Blume–Capel model on the Kekulé-distorted honeycomb lattice, with J₁, J₂, J₃, h and D

The infinite Kekulé-distorted honeycomb lattice has sites (0,−2), (2,−2), (−2,0), (2,0), (−2,2), (0,2), repeated with periods (7,0) and (0,7), with metric R² = x² + xy + y². Each site has a spin S = 0 or ±1, and H = Σ J SᵢSⱼ + Σ D Sᵢ² − Σ h Sᵢ, counting each pair once, with couplings labelled by symmetry class.

class | R² | example | pairs per site
1 | 4 | (2,0) to (0,2) | 1
2 | 9 | (2,0) to (5,0) | 1/2
3 | 12 | (−2,0) to (0,2) | 1

Bound the ground-state energy per site, E₀, for (J₁, J₂, J₃, h, D) = (4, 3, 4, 19, 5), (6, 4, 4, 12, 5) and (−5, 2, −1, 1, 2).

With spatial averages M = ⟨S⟩, Q = ⟨S²⟩ and C = ⟨SᵢSⱼ⟩, the energy per site is E = J₁C₁ + (1/2)J₂C₂ + J₃C₃ − hM + DQ. An inequality that holds in every state of a small cluster can be averaged over all the cluster's symmetry images. That makes it a linear constraint on these moments in any configuration, periodic or not. Below, a, b, c, … are the values on a cluster's sites, in order, and brackets give the classes of their pairs. Each step adds a constraint that the last optimum violates, and minimizes E again. The steps were picked from a wider search, with the final certificate known.

For (4, 3, 4, 19, 5), E = −19M + 5Q + 4C₁ + (3/2)C₂ + 4C₃. Term by term, E ≥ −57/2 at the moments (M, Q, C₁, C₂, C₃) = (1, 0, −1, −1, −1).
On the site a (2,0), the integer N = a has ⟨N⟩ = M and ⟨N²⟩ = Q, so N(N−1) ≥ 0 gives L₁ = −M + Q ≥ 0. It was −1 at the last optimum; now linear programming gives E ≥ −47/2 at (1, 1, −1, −1, −1).
On (2,0), (0,2) [in class 1], (a+b−1)(a+b−2) ≥ 0 gives L₂ = 1 − 3M + Q + C₁ ≥ 0. It was −2; now E ≥ −31/2 at (1, 1, 1, −1, −1).
On (−2,0), (0,2) [in class 3], (a+b−1)(a+b−2) ≥ 0 gives L₃ = 1 − 3M + Q + C₃ ≥ 0. It was −2; now E ≥ −65/6 at (1/3, 1, −1, −1, −1).
On the sites of L₃, (a+b)(a+b−1) ≥ 0 gives L₄ = −M + Q + C₃ ≥ 0. It was −1/3; now E ≥ −10 at (1/2, 1, −1/2, −1, −1/2).
On (2,0), (5,0) [in class 2], (a+b−1)(a+b−2) ≥ 0 gives L₅ = 1 − 3M + Q + C₂ ≥ 0. It was −1/2; now E ≥ −19/2 at (1/3, 1, −1, −1, −2/3).
On the sites of L₂, (a+b)(a+b−1) ≥ 0 gives L₆ = −M + Q + C₁ ≥ 0. It was −1/3; now E ≥ −37/4 at (1/2, 1, −1/2, −1/2, −1/2).
On the sites of L₃, −a − b + ab ≥ −1 in all 3² states, so L₇ = 1 − 2M + C₃ ≥ 0. It was −1/2; now E ≥ −29/4 at (1/2, 1, −1/2, −1/2, 0).
On the triangle a (2,0), b (−2,2), c (0,2) [ac, bc in class 1; ab in 3], (a+b+c−1)(a+b+c−2) ≥ 0 gives L₈ = 2 − 9M + 3Q + 4C₁ + 2C₃ ≥ 0. It was −3/2; now E ≥ −37/6 at (2/3, 2/3, 1/3, 1/3, 1/3).
The certificate is E + 37/6 = (1/3)L₁ + (2/3)L₂ + (3/2)L₅ + (7/3)L₇ + (5/6)L₈, in which no term is negative. From above, a search of periodic cells suggests S = 0 where 2x − y ≡ 1, 2, 12, 13 mod 14; otherwise S = +1 (12-site cell). Per cell SᵢSⱼ sums to 4 over 12, 2 over 6 and 4 over 12 pairs, which matches the optimum, so E₀ = −37/6.
Relative to the ordering energy (a uniformly random configuration’s energy minus this one’s), 10/3 + 37/6 = 19/2, the gap went 235%, 182%, 98%, 49%, 40%, 35%, 32%, 11%, 0, and dropping one constraint reopens it to 3.5% (L₂), 21% (L₅), 6.1% (L₇) or 11% (L₈). Dropping just L₁ costs nothing. For general couplings the multipliers are (2J₃ + 7D − 4J₁ − 2J₂ − h)/6 on L₁, (2h − J₁ − 2J₂ − 4J₃ − 2D)/3 on L₂, J₂/2 on L₅, (J₃ + h − 2J₁ − J₂ − D)/3 on L₇ and (2J₁ + J₂ + 2J₃ − h + D)/6 on L₈. Varying h alone, the proof holds for 18 ≤ h ≤ 21.

For (6, 4, 4, 12, 5), E = −12M + 5Q + 6C₁ + 2C₂ + 4C₃. With L₁ to L₈, E ≥ −35/6 at (−1/6, 5/6, −1, −1, −1).
On the sites of L₈, (a+b+c)(a+b+c−1) ≥ 0 gives L₉ = −3M + 3Q + 4C₁ + 2C₃ ≥ 0. It was −3; now E ≥ −13/3 at (1/3, 1, −1/3, −1, −1/3).
On the sites of L₅, (a+b)(a+b−1) ≥ 0 gives L₁₀ = −M + Q + C₂ ≥ 0. It was −1/3; now E ≥ −11/3 at (1/3, 1, −1/3, −2/3, −1/3).
On the sites of L₅, −a − b + ab ≥ −1 in all 3² states, so L₁₁ = 1 − 2M + C₂ ≥ 0. It was −1/3; now E ≥ −19/6 at (1/3, 2/3, −1/12, −1/3, −1/3).
On (2,−2), (−2,0), (0,2) [all pairs in class 3], (a+b+c)(a+b+c−1) ≥ 0 gives L₁₂ = −M + Q + 2C₃ ≥ 0. It was −1/3; now E ≥ −3 at (1/3, 2/3, −1/6, −1/3, −1/6).
The certificate is E + 3 = (1/2)L₈ + L₉ + 2L₁₁ + (1/2)L₁₂. Take S = −1 where 2x − y ≡ 1, 2, 12, 13 mod 14; otherwise S = +1 (12-site cell). Per cell SᵢSⱼ sums to −4 over 12, −2 over 6 and −4 over 12 pairs, and the moments are (1/3, 1, −1/3, −1/3, −1/3), so E₀ = −3.
Relative to the ordering energy, 10/3 + 3 = 19/3, the gap went 45%, 21%, 11%, 2.6%, 0, and dropping one constraint reopens it to 7.9% (L₈), 32% (L₉), 11% (L₁₁) or 2.6% (L₁₂). The simpler choice of S = +1 where x − y ≡ 2, 3 mod 7; otherwise S = 0 (6-site cell) has moments (1/2, 1/2, 0, 0, 1/2), so the certificate's nonzero terms are L₉ = 1 and L₁₂ = 1, and it lies 1 + (1/2)·1 = 3/2 above the lower bound.

For (−5, 2, −1, 1, 2), E = −M + 2Q − 5C₁ + C₂ − C₃. With L₁ to L₁₂, E ≥ −6 at (0, 0, 1, 0, 1).
On the sites of L₂, (a−b)(a−b−1) ≥ 0 gives L₁₃ = Q − C₁ ≥ 0. It was −1; now E ≥ −5 at (0, 1, 1, −1, 1).
On a (2,0), b (5,0), c (0,2), d (5,2), e (0,5), add these lines, whose means follow the arrows:
  −bd − 2ac → −3C₁
  2ce + ab → 3C₂
  de − ae → 0, in a further class 5, with R² = 19
Over 3⁵ states the least sum is −4, so L₁₄ = 4 − 3C₁ + 3C₂ ≥ 0. It was −2; now E ≥ −14/3 at (1/3, 1, 1, −1/3, 1).
The certificate is E + 14/3 = (1/2)L₁₁ + 2L₁₃ + (1/6)L₁₄ + (5/2)(1 − C₁) + (1 − C₃). Take S = −1 where x − y ≡ 2, 4, 17, 19 mod 21; otherwise S = +1 (18-site cell). Per cell SᵢSⱼ sums to 18 over 18, −3 over 9 and 18 over 18 pairs, which matches the optimum, so E₀ = −14/3.
Relative to the ordering energy, 4/3 + 14/3 = 6, the gap went 22%, 5.6%, 0, and dropping one constraint reopens it to 3.7% (L₁₁), 22% (L₁₃) or 5.6% (L₁₄). As Q = 1 + L₁₃ − (1 − C₁), and Q ≤ 1 always, any configuration within ε of E₀ has 1 − (2/5)ε ≤ Q ≤ 1.

The searches whose results were kept took 0.3 s.